Closed-form bounds for an acyclic C₁₄H₁₆ hydrocarbon in the Hubbard model

The molecule is C₁₄H₁₆, with the SMILES C=CC=C(C=C)C=CC(=C)C(=C)C=C. Its 14 carbons, numbered in that order, have one π orbital each, and the 13 bonds are 1–2–3–4–5–6, 7–8–9–10, 11–12, 13–14, 4–7, 9–11 and 11–13. The Hamiltonian is H = −t Σ hᵢⱼ + U Σ nᵢ↑nᵢ↓, where hᵢⱼ = Σσ (c†ᵢσ cⱼσ + h.c.) hops along a bond. Here t = 1 and U = 4, so energies are in units of t.

We bracket E₀, the lowest energy of this finite lattice model with 14 π electrons, from the bond graph and its spectrum. Working figures are rounded, while bounds come from interval arithmetic.

Bounds are rounded outwards (lower ones down, upper ones up), and working figures to the nearest. Gaps and percentages come from the printed bounds.

The graph is bipartite, with the seven atoms 1, 3, 5, 7, 9, 12 and 13 on one sublattice and seven on the other, so by Lieb's theorem the ground state has spin 0. Its adjacency matrix A has no zero eigenvalues, and the eigenvalues are ±x, where y = x² solves y⁷ − 13y⁶ + 63y⁵ − 143y⁴ + 159y³ − 82y² + 17y − 1 = 0. So x = 2.1622, 1.9565, 1.3782, 1.2348, 0.8237, 0.5472 and 0.3082. Dropping the repulsion gives E₀ ≥ −2Σx ≥ −16.822.

Langer and Mattis's bound splits H − 14 by spin, into two copies of Tσ + Σsᵢ(nᵢσ − ½), where Tσ is one spin's hopping and sᵢ = 2nᵢ,−σ − 1 = ±1 is conserved. With s the diagonal matrix of those signs, each is at least −½tr√(A² + 1 − (As + sA)). Changing sign on one sublattice reverses only the last term, so by concavity it can be dropped:
E₀ ≥ 14 − tr√(A² + 1) ≈ 14 − 2(2.3822 + 2.1972 + 1.7028 + 1.5889 + 1.2956 + 1.1399 + 1.0464) = −8.7060, and the certified bound is E₀ ≥ −8.707.

Counting closed walks avoids the eigenvalues. From tr A² = 26, Jensen's inequality gives E₀ ≥ 14 − 14√(13/7 + 1) ≥ −9.665. The graph has 13 bonds, 15 two-bond paths, 16 three-bond paths and three three-armed stars, so tr A⁴ = 2×13 + 4×15 = 86 and tr A⁶ = 2×13 + 12×15 + 6×16 + 12×3 = 338. The Gauss rule with these moments of y = x² has nodes at the roots of 11y² − 52y + 29, 0.646 and 4.081, with weights 9.064 and 4.936. It can only overestimate √(y + 1), whose fourth derivative is negative, so E₀ ≥ −8.756, which recovers 95% of the 0.958 that Jensen lost.

For upper bounds, let the two spins fill the negative levels of −A with opposite staggered potentials ±Δ. At Δ = 1.6, with ω = √(x² + Δ²), each eigenvalue ±x contributes −x²/ω to the hopping energy and Δ/ω to the total staggered moment.

x | eigenvalues | ω | x²/ω | Δ/ω
2.1622 | 2 | 2.690 | 1.738 | 0.595
1.9565 | 2 | 2.527 | 1.515 | 0.633
1.3782 | 2 | 2.112 | 0.899 | 0.758
1.2348 | 2 | 2.021 | 0.754 | 0.792
0.8237 | 2 | 1.800 | 0.377 | 0.889
0.5472 | 2 | 1.691 | 0.177 | 0.946
0.3082 | 2 | 1.629 | 0.058 | 0.982

The hopping energy is −11.036, and the moment per atom is m = 0.7993. Each atom's double occupancy is (1 − mᵢ²)/4, and uneven moments only lower the total, so this spin-density wave's repulsion is at most 14(1 − m²) ≈ 5.056, and E₀ ≤ −5.980. A self-consistent unrestricted determinant reaches −6.043, with |n↑ − n↓| = 0.88 (1, 10, 12), 0.87 (6, 14), 0.78 (3, 8), 0.77 (5, 7, 13), 0.76 (2), 0.69 (11) and 0.68 (4, 9) on the atoms in brackets.

A product of singlets puts the two-electron ground state on 1–2, 3–4, 5–6, 7–8, 9–10, 11–12 and 13–14 (2 − √8 = −0.8284 each). The other six bonds average to zero, so E₀ ≤ −5.798.

With the unrestricted determinant, −8.707 ≤ E₀ ≤ −6.043, a gap of 44% of that state's binding energy from separate atoms. Redoing the closed-form constructions at other U, with Δ retuned (to 0, the free determinant, for U ≤ 1), gives:

U | E₀ ≥ | ≤ spin-density wave | ≤ product of singlets | gap to the best of these
0.5 | −15.207 | −15.071 | −12.358 | 0.90%
1 | −13.838 | −13.321 | −10.930 | 3.9%
2 | −11.659 | −9.934 | −8.652 | 17%
8 | −5.566 | −3.178 | −3.304 | 68%
16 | −3.100 | −1.615 | −1.723 | 80%